Lowest level of a polyomino of 13 squares with free and repulsive walls

· · · · A ·
· · · · B ·
· C D E F G
H I J K L ·
· · M · · ·

In the union of these 13 unit squares, a particle has the energy ∫|∇ψ|² + ∮αψ², so that ∂ψ/∂n + αψ = 0 on the boundary. Here α = 2 along the bottom of M; and α = 0 (free, or Neumann) on every other wall. Bound the lowest eigenvalue λ, in the continuum. How does λ respond to a change of one wall?

Bounds are rounded outwards (lower ones down, upper ones up). Gaps come from the printed bounds.

A constant ψ gives λ ≤ (2×1)/13 = 2/13. Along a straight run of squares, the energy per unit probability is at least the lowest level of an interval with the same length and end coefficients.

direction | runs | length | α at the ends | level ≥
along x | A, B, M | 1 | 0, 0 | 0
along x | CDEFG, HIJKL | 5 | 0, 0 | 0
along y | ABFL | 4 | 0, 0 | 0
along y | CI, EK | 2 | 0, 0 | 0
along y | DJM | 3 | 0, 2 | 0.2023
along y | G, H | 1 | 0, 0 | 0

No square's two runs are cheaper than A's, so slicing gives only λ ≥ 0.

From above, try a piecewise bilinear ψ with these corner values:

 ·  ·  ·  · 19 19  ·
 ·  ·  ·  · 19 19  ·
 · 14 15 15 17 18 18
14 14 14 15 16 17 18
14 14 11 12 16 17  ·
 ·  ·  4  4  ·  ·  ·

Summed over A to M, ∫|∇ψ|² = (0 + 16 + 4 + 4 + 16 + 12 + 4 + 0 + 36 + 60 + 60 + 6 + 340)/6 = 93 and ∫ψ² = (12996 + 11998 + 7312 + 7834 + 8938 + 10410 + 11344 + 7056 + 6336 + 6114 + 7860 + 9804 + 2332)/36 = 18389/6. The integral of ψ² is 16 where α = 2. So λ ≤ 750/18389 ≤ 0.04079.

Hersch's method gives each shared edge its own number p, and adds p∫ψ² over that edge to the energy on one side and −p∫ψ² on the other, which changes nothing in total. Each square then separates into intervals with these Robin coefficients at their ends (α at walls), and λ is at least the lowest square's level. The table gives each interval's two coefficients and its ground state, with rounded constants and coordinates measured within the square, and adds up the exact levels, each rounded down.

square | x ends: ground state | y ends: ground state | level ≥
A | (0, 0): 1 | (0.036, 0): cos(0.189(1−y)) | 0.0355
B | (0, 0): 1 | (0.074, −0.036): cos(0.187y − 0.38) | 0.0348
C | (0, −0.028): cosh(0.168x) | (0.065, 0): cos(0.252(1−y)) | −0.0283 + 0.0636 = 0.0353
D | (0.028, −0.067): cosh(0.204x + 0.14) | (0.079, 0): cos(0.277(1−y)) | −0.0415 + 0.0769 = 0.0354
E | (0.067, −0.104): cosh(0.211x + 0.33) | (0.083, 0): cos(0.284(1−y)) | −0.0446 + 0.0807 = 0.0361
F | (0.104, −0.036): cos(0.251x − 0.39) | (0.05, −0.074): cosh(0.167y + 0.31) | 0.0628 − 0.0280 = 0.0348
G | (0.036, 0): cos(0.189(1−x)) | (0, 0): 1 | 0.0355
H | (0, 0.036): cos(0.189x) | (0, 0): 1 | 0.0355
I | (−0.036, 0.147): cos(0.319x + 0.11) | (0, −0.065): cosh(0.258y) | 0.1019 − 0.0665 = 0.0354
J | (−0.147, −0.237): cosh(0.632x − 0.24) | (0.649, −0.079): cos(0.659y − 0.78) | −0.3990 + 0.4338 = 0.0348
K | (0.237, −0.089): cos(0.348x − 0.60) | (0, −0.083): cosh(0.292y) | 0.1208 − 0.0854 = 0.0354
L | (0.089, 0): cos(0.294(1−x)) | (0, −0.05): cosh(0.225y) | 0.0864 − 0.0509 = 0.0355
M | (0, 0): 1 | (2, −0.649): sin(0.191y + 0.095) | 0.0365

Hence λ ≥ 0.0348, set by B, F and J. Subdividing tightens this. Each row below uses the optimal p on its grid for the lower bound, and Rayleigh–Ritz with piecewise biquadratic functions for the upper one. Graded parts grow as 1:3:5:… from both ends.

parts per side | numbers p | functions | lower | upper | gap/upper | time
1 | 15 | 75 | 0.0354 | 0.0378 | 6.3% | 10 ms
2 equal | 82 | 253 | 0.0365 | 0.0376 | 2.9% | 20 ms
4 graded | 372 | 921 | 0.03708 | 0.03737 | 0.78% | 50 ms
8 graded | 1576 | 3505 | 0.037269 | 0.037344 | 0.20% | 0.2 s
16 graded | 6480 | 13665 | 0.037320 | 0.037340 | 0.054% | 0.8 s

With a single wall changed, the same two methods give these enclosures of λ, for six of the 16 walls.

wall | α | lower | upper
bottom of HI | 0 → ∞ | 0.09271 | 0.09349
right of M | 0 → ∞ | 0.0776 | 0.0805
top of G | 0 → ∞ | 0.1269 | 0.1293
left of M | 0 → ∞ | 0.0732 | 0.0753
top of A | 0 → ∞ | 0.08475 | 0.08482
right of L | 0 → ∞ | 0.1438 | 0.1463